Can He₄H⁸⁺ as a piece of the body-centred cubic lattice hold together at any size?

Nuclei 1–5, of charges 2, 2, 1, 2, 2, are fixed at (0,0,0), (0,0,2), (1,1,1), (2,2,0) and (2,2,2), in units of a/√3. An electron in ℝ³, at distances r₁, …, r₅ from them, has H = −½Δ − 2/r₁ − 2/r₂ − 1/r₃ − 2/r₄ − 2/r₅ in atomic units. Does its ground energy E(a), plus the nuclear repulsion, ever fall below He⁺'s −2? If the charges are multiplied by t, below which t* does some size fall under the scaled atom's −2t²?

Bounds are rounded outwards (lower ones down, upper ones up), with coefficients of −1/a² rounded up and sizes after "up to" rounded down. The gap comes from the printed bounds.

The point group D₂h makes the sites within {1,2,4,5} equivalent. The repulsion is u/a with u = 8/1 + 8/1.15 + 8/1.63 + 8/2, which with exact distances is between 23.8 and 23.9. So He₄H⁸⁺ can be bound only where B = a(−2 − E) exceeds u.

Large a. For any vector field F, ‖∇ψ + Fψ‖² ≥ 0 shows that E is above the least value of W = potential + ½div F − ½F². Take F radial, of size Z(1 − r²/(0.5a)²), within 0.5a of each nucleus Z, and zero elsewhere. There the other charges Z′, at distances xa, attract by at most Φ/a + Gr/a², with Φ = Σ Z′/x and G = Σ Z′/(x(x − 0.5)). So W ≥ −Z²/2 − Φ/a − Gr/a² + (Z²r²/2 − 2Zr)/(0.5a)². Minimizing over r leaves −Z²/2 − Φ/a − (2 + 0.25G/Z)²/(0.5a²). Outside, W is harmonic, and it jumps up on leaving a sphere, so it is no lower. With exact distances and Φ and G rounded up, E is above the least of these:
site 1: Φ = 1/1 + 2/1.15 + 2/1.63 + 2/2 ≈ 4.96 and G = 1/(1×0.5) + 2/(1.15×0.655) + 2/(1.63×1.13) + 2/(2×1.5) ≈ 6.4, giving −2 − 4.96/a − 15.7/a²;
site 3: Φ = 8/1 ≈ 8 and G = 8/(1×0.5) ≈ 16, giving −0.5 − 8/a − 72/a².

Small a. E rises with a (Lieb–Simon) from the united atom's −40.5, so B ≤ u up to a = 23.8/38.5 ≥ 0.61. Birman–Schwinger floors carry that on. They keep 3 shells of Sturmians a site, and overstate the attraction by giving all later shells the next one's strength, 1/4:
E(0.61) ≥ −12 covers a ≤ 23.8/10, so up to 2.3.
E(2.3) ≥ −7.04 covers a ≤ 23.8/5.04, so up to 4.7.
From 4.7 on, the large-a formula gives B ≤ 16.3 ≤ 23.8. So no size of this He₄H⁸⁺ is bound. With 1 and 2 shells the steps only get to 1.8 and 3.2. It takes 2 steps with 3 shells (30 ms) and 2 steps with 4 shells (30 ms).

Charges times t, at size a/t, have t² times the energy and t³ times the repulsion, so t* = sup B/u. (Below it the cluster beats one atom and bare nuclei, though it may still break up in other ways.) The floors below use 16 shells, or where starred Neumann bracketing with a sphere around each nucleus. Between rows E rises, and a²E lies above its chord, being a minimum of functions linear in a. That gives a ceiling on B throughout the stretch from the row before. The last column, from Gaussians, is uncertified.
a | E ≥ | B ≤ | B ≤, throughout | B ≈
0.25 | −20.55 | 4.64 | 5.14 | 4.63
0.5 | −13.47 | 5.74 | 5.74 | 5.73
0.75 | −10.14 | 6.11 | 6.11 | 6.10
1 | −8.182 | 6.19 | 6.20 | 6.18
1.25 | −6.899 | 6.13 | 6.19 | 6.12
1.5 | −5.995 | 6.00 | 6.13 | 5.98
2 | −4.826 | 5.66 | 6.00 | 5.63
2.5 | −4.149 | 5.38 | 5.66 | 5.30
3 | −3.754 | 5.27 | 5.38 | 5.12
4 | −3.347 | 5.39 | 5.48 | 4.99
5 | −3.148 | 5.74 | 5.75 | 4.97
6 | −3.040 | 6.24 | 6.24 | 4.96
7.5 | −2.918* | 6.89 | 6.89 | 4.96
10 | −2.642* | 6.42 | 7.04 | 4.96
Beyond 10, the large-a formula gives B ≤ 6.53. At a = 1 a Sturmian trial function has E ≤ −8.174, so B reaches 6.17. The ceiling 7.04 comes from 7.5 ≤ a ≤ 10, where B is really about 4.96, so most of the slack there is in the floors. So 6.17/23.9 ≤ t* ≤ 7.04/23.8, or t* is in [0.258, 0.296], a gap of 15% of the lower end.